A quantum dot of 23 unit cubes in two layers

Layer 1:
· · · · ·
A B C · ·
D E F · ·
G H I · ·

Layer 2:
J K L M N
O P Q R ·
S T U · ·
· V W · ·

Layers are stacked along z, with x to the right and y up the page. Bound the lowest eigenvalue λ of the continuum −∇² in the union of A to W, with ψ = 0 on its surface. Then bound the probabilities of some well-occupied cubes.

Bounds, including those on probabilities, are rounded outwards (lower ones down, upper ones up). Gaps and the probabilities' ranges come from the printed bounds.

Enlarging the dot lowers λ, so the enclosing 5×4×2 box gives λ ≥ π²(1/25 + 1/16 + 1/4) ≥ 3.479. The ball of the same volume 23, with a radius just under 1.7642, lies lower too (Faber–Krahn), so λ ≥ π²/1.7642² ≥ 3.171. Along a wall-to-wall chord of length ℓ, the kinetic energy is at least π²/ℓ² per unit probability. Summed over the axis-parallel chords through a point, 1/ℓ² is 1/16 + 1/16 + 1/4 = 3/8 in P and Q; 1/16 + 1/9 + 1/4 = 61/144 in O, T and U; 1/9 + 1/9 + 1/4 = 17/36 in A, B, C, D, E, F, H, I and S; 1/16 + 1/4 + 1/4 = 9/16 in V and W; 1/25 + 1/16 + 1 = 441/400 in K and L; 1/25 + 1/9 + 1 = 259/225 in J; and no less in G, M, N and R. So λ ≥ 3π²/8 ≥ 3.701.

A plane section, which costs at least its own lowest level (certified separately), can replace two of the chords. Each cube then pays for its section and for the chord normal to it.

normal | sections and their lower bounds | a cheapest cube | λ ≥
x | BEHKPTV, CFILQUW 3.49; ADGJOS 4.49; MR 12.33; N 19.73 | K: 3.49 + π²/25 | 3.88
y | ABCOPQR 3.49; DEFSTU 3.56; GHIVW 4.69; JKLMN 10.26 | P: 3.49 + π²/16 | 4.10
z | JKLMNOPQRSTUVW 1.74; ABCDEFGHI 2.19 | O: 1.74 + π²/4 | 4.20

The inscribed 3×2×2 box ABCDEFOPQSTU gives λ ≤ 11π²/18 ≤ 6.032. A better trial state mixes the normalized ground states of four boxes, each extended by zero: u₁ on ABCDEFOPQSTU (3×2×2, level 6.032), u₂ on BCEFHIPQTUVW (2×3×2, level 6.032), u₃ on ABCDEFGHI (3×3×1, level 12.07) and u₄ on JKLMOPQR (4×2×1, level 12.96). Where they overlap, (∫uᵢuⱼ, ∫∇uᵢ·∇uⱼ) is (0.656, 3.06) for u₁u₂; (0.486, 2.27) for u₁u₃ and u₂u₃; (0.170, 0.106) for u₁u₄; (0.0950, −0.0383) for u₂u₄. These are rounded to the safe side, and ψ = 10u₁ + 10u₂ + u₃ + 2u₄ has ∫ψ² ≥ 366.24 and ∫|∇ψ|² ≤ 1975.818, so λ ≤ 5.395.

Hersch's method gives each shared face its own number p, and adds p∫ψ² over that face to the energy on one side and −p∫ψ² on the other, which changes nothing in total. Each cube then separates into intervals with these Robin coefficients at their ends (∞ at walls), and λ is at least the lowest cube's level. The table gives each interval's two coefficients and its ground state, with rounded constants and coordinates measured within the cube, and adds up the exact levels, each rounded down.

cube | x ends: ground state | y | z | level ≥
A | (∞, −0.6): sin(1.05x) | (−0.2, ∞): sin(1.43(1−y)) | (∞, −0.4): sin(1.26z) | 1.10 + 2.05 + 1.59 = 4.74
B | (0.6, 0.4): cos(0.956x − 0.56) | (−0.3, ∞): sin(1.35(1−y)) | (∞, −0.2): sin(1.43z) | 0.91 + 1.82 + 2.05 = 4.78
C | (−0.4, ∞): sin(1.26(1−x)) | (−0.3, ∞): sin(1.35(1−y)) | (∞, −0.5): sin(1.17z) | 1.59 + 1.82 + 1.35 = 4.76
D | (∞, −0.8): sin(0.759x) | (1.7, 0.2): cos(1.15y − 0.98) | (∞, 0.3): sin(1.74z) | 0.57 + 1.31 + 3.03 = 4.91
E | (0.8, 0.4): cos(1.03x − 0.66) | (0.9, 0.3): cos(1.01y − 0.73) | (∞, 0.1): sin(1.63z) | 1.06 + 1.02 + 2.66 = 4.74
F | (−0.4, ∞): sin(1.26(1−x)) | (0.7, 0.3): cos(0.945y − 0.64) | (∞, −0.1): sin(1.50z) | 1.59 + 0.89 + 2.26 = 4.74
G | (∞, −1.7): sinh(1.55x) | (∞, −1.7): sinh(1.55y) | (∞, ∞): sin(πz) | −2.42 − 2.42 + 9.86 = 5.02
H | (1.7, 0.3): cos(1.20x − 0.96) | (∞, −0.9): sin(0.542y) | (∞, 0.3): sin(1.74z) | 1.44 + 0.29 + 3.03 = 4.76
I | (−0.3, ∞): sin(1.35(1−x)) | (∞, −0.7): sin(0.921y) | (∞, −0.1): sin(1.50z) | 1.82 + 0.84 + 2.26 = 4.92
J | (∞, −0.6): sin(1.05x) | (−2.5, ∞): sinh(2.46(1−y)) | (∞, ∞): sin(πz) | 1.10 − 6.08 + 9.86 = 4.88
K | (0.6, 0.5): cos(1.00x − 0.54) | (−2.5, ∞): sinh(2.46(1−y)) | (∞, ∞): sin(πz) | 1.00 − 6.08 + 9.86 = 4.78
L | (−0.5, 1.4): sin(0.392(1−x) + 0.27) | (−2.3, ∞): sinh(2.25(1−y)) | (∞, ∞): sin(πz) | 0.15 − 5.06 + 9.86 = 4.95
M | (−1.4, 3.8): sinh(1.30(1−x) + 0.36) | (−1.9, ∞): sinh(1.80(1−y)) | (∞, ∞): sin(πz) | −1.70 − 3.24 + 9.86 = 4.92
N | (−3.8, ∞): sinh(3.80(1−x)) | (∞, ∞): sin(πy) | (∞, ∞): sin(πz) | −14.42 + 9.86 + 9.86 = 5.30
O | (∞, −0.7): sin(0.921x) | (−0.3, 2.5): sin(0.903(1−y) + 0.35) | (0.4, ∞): sin(1.79(1−z)) | 0.84 + 0.81 + 3.20 = 4.85
P | (0.7, 0.5): cos(1.04x − 0.59) | (−0.3, 2.5): sin(0.903(1−y) + 0.35) | (0.2, ∞): sin(1.69(1−z)) | 1.08 + 0.81 + 2.85 = 4.74
Q | (−0.5, 3.2): sin(0.754(1−x) + 0.23) | (−0.2, 2.3): sin(0.969(1−y) + 0.40) | (0.5, ∞): sin(1.84(1−z)) | 0.56 + 0.93 + 3.37 = 4.86
R | (−3.2, ∞): sinh(3.19(1−x)) | (∞, 1.9): sin(2.27y) | (∞, ∞): sin(πz) | −10.18 + 5.14 + 9.86 = 4.82
S | (∞, −1): x | (∞, 0.3): sin(1.74y) | (−0.3, ∞): sin(1.35(1−z)) | 3.03 + 1.82 = 4.85
T | (1, 0.5): cos(1.14x − 0.72) | (1.2, 0.3): cos(1.10y − 0.83) | (−0.1, ∞): sin(1.50(1−z)) | 1.29 + 1.20 + 2.26 = 4.75
U | (−0.5, ∞): sin(1.17(1−x)) | (0.6, 0.2): cos(0.848y − 0.62) | (0.1, ∞): sin(1.63(1−z)) | 1.35 + 0.71 + 2.66 = 4.72
V | (∞, 0.6): sin(1.88x) | (∞, −1.2): sinh(0.790y) | (−0.3, ∞): sin(1.35(1−z)) | 3.53 − 0.63 + 1.82 = 4.72
W | (−0.6, ∞): sin(1.05(1−x)) | (∞, −0.6): sin(1.05y) | (0.1, ∞): sin(1.63(1−z)) | 1.10 + 1.10 + 2.66 = 4.86

Hence λ ≥ 4.72, set by U and V, which beats the planes' 4.20. Subdividing tightens this. Each row below uses the optimal p on its grid for the lower bound, and Rayleigh–Ritz with piecewise triquadratic functions for the upper one. Graded parts grow as 1:3:5 from both ends.

parts per side | numbers p | functions | lower | upper | gap/upper | time
1 | 39 | 85 | 4.78 | 5.04 | 5.2% | 10 ms
2 equal | 432 | 1035 | 4.85 | 4.99 | 2.8% | 70 ms
4 equal | 3936 | 9943 | 4.907 | 4.968 | 1.2% | 0.8 s
4 graded | 3936 | 9943 | 4.922 | 4.964 | 0.85% | 1.0 s
6 graded | 13824 | 35555 | 4.940 | 4.962 | 0.44% | 18 s

Add a potential ±v where the ground state has probability P. As a trial state it gives λ(±v) ≤ λ ± vP, so with λ ≤ 4.962, Hersch's lower bounds on λ(+v) and λ(−v) confine P.

place | v | λ(+v) ≥ | λ(−v) ≥ | proved range of P | best trial state
E | 2 | 5.243 | 4.515 | 14.0% to 22.4% | 18.1%
T | 2 | 5.229 | 4.535 | 13.3% to 21.4% | 17.2%
P | 2 | 5.096 | 4.676 | 6.7% to 14.3% | 10.2%